Hydrogen in a hard sphere with an axial octupole

In atomic units and without spin, H = ½p² − 1/r + 0.004(2z³ − 3x²z − 3y²z) in the continuum ball r < 4, with ψ = 0 at its wall. Enclose E, the lowest level with L_z = 2. Levels are counted within that sector.

Bounds are rounded outwards (lower ones and floors down, upper ones up). Gaps come from the printed numbers.

Split off U = 0.004(2z³ − 3x²z − 3y²z), which is at least −0.512 in the ball. The rest separates, and local energies bound its first levels:
level | orbital | at least | with U = −0.512
1 | 3d | 0.6213 | 0.1093
2 | 4f | 1.1430 | 0.6310
3 | 5g | 1.7299 | 1.2179

Try f = r²(4 − r)Y(2, 2), where Y(ℓ, m) are normalized spherical harmonics with Condon–Shortley signs.
  (2z³ − 3x²z − 3y²z)Y(2, 2) = r³[−(4√7/21)Y(3, 2) + (10√77/231)Y(5, 2)], and ⟨r³⟩ = 1344/55.
With ⟨½p²⟩ = 9/8 and ⟨1/r⟩ = 3/8, E ≤ 1.125 − 0.375 ≤ 0.7500, and the variance is 0.5767. Temple's bound E ≥ ⟨H⟩ − variance/(ρ − ⟨H⟩) needs a floor ρ under level 2 but above ⟨H⟩, and 0.6310 is too low.

To raise it, replace U by sU − 0.512(1 − s), so that every level rises with s. A floor ρ for one level then stays valid at larger s. There, each negative root of (H − ρ)v = μ(H − ρ)²v in a basis gives a floor ρ + 1/μ for one of the levels below (Lehmann). With 105 polynomials, and each s chosen beforehand from their Ritz values:
s | floor used | new floors, from level 1 | seconds, given the matrices
1 | 1.2179 for level 3 | 0.6176, 1.1439 | 0.004
With ρ = 1.1439 as the floor for level 2, the single function f gives E ≥ 0.75000 − 0.5767/0.3939 ≥ −0.8. Two orthogonal functions, each normalized, do better:
function | row of H | row of H² | coefficient
r²(4 − r)Y(2, 2) | 0.75000, 0.49758 | 1.13919, 3.11151 | 30
r²(4 − r)(r − 14/5)Y(2, 2) | 0.49758, 2.55357 | 3.11151, 13.39043 | −7
That mixture has ⟨H⟩ ≈ 591.14133/949 ≈ 0.62291, ⟨H²⟩ ≈ 374.56787/949 ≈ 0.39470 and variance 0.00668, so 0.610 ≤ E ≤ 0.623.

Lehmann's lower bound is Temple's for the best mixture. Here it and Ritz's upper bound use polynomials in r, x, y and z that vanish at the wall, and Δ ≈ 0.526 is the distance to level 2.
degree | functions | Lehmann from 0.6310 | Lehmann from 1.1439 | Ritz | gap/Δ | seconds, given the matrices
3 | 1 | no bound | −0.8 | 0.8 | 3.0 | 0.003
4 | 3 | 0.01 | 0.6103 | 0.6194 | 0.017 | 0.004
5 | 6 | 0.42 | 0.6140 | 0.6185 | 0.0086 | 0.004
6 | 10 | 0.558 | 0.6165 | 0.6178 | 0.0025 | 0.005
7 | 15 | 0.6154 | 0.617578 | 0.617623 | 8.6e-5 | 0.004
9 | 28 | 0.617537 | 0.6176172 | 0.6176192 | 3.8e-6 | 0.004
11 | 45 | 0.61761895 | 0.6176190714 | 0.6176190746 | 6.1e-9 | 0.006

The best function has ⟨2z³ − 3x²z − 3y²z⟩ ≈ −1.86 (f has 0), and its largest weights are 0.99386 on Y(2, 2), 0.00580 on Y(3, 2), 3.3e-4 on Y(5, 2), 1.9e-6 on Y(6, 2) and 8.1e-7 on Y(4, 2) (uncertified).

Scaling the applied field:
factor | steps in s | level 2's floor before | after | lower | upper
0.1 | 0 | 1.0918 | 1.0918 | 0.621318 | 0.621319
0.3 | 1 | 0.9894 | 1.1431 | 0.621018 | 0.621019
0.7 | 1 | 0.7846 | 1.1435 | 0.619521 | 0.619523
1 | 1 | 0.6310 | 1.1439 | 0.617619 | 0.617620
1.3 | 2 | 0.4774 | 1.1445 | 0.615053 | 0.615054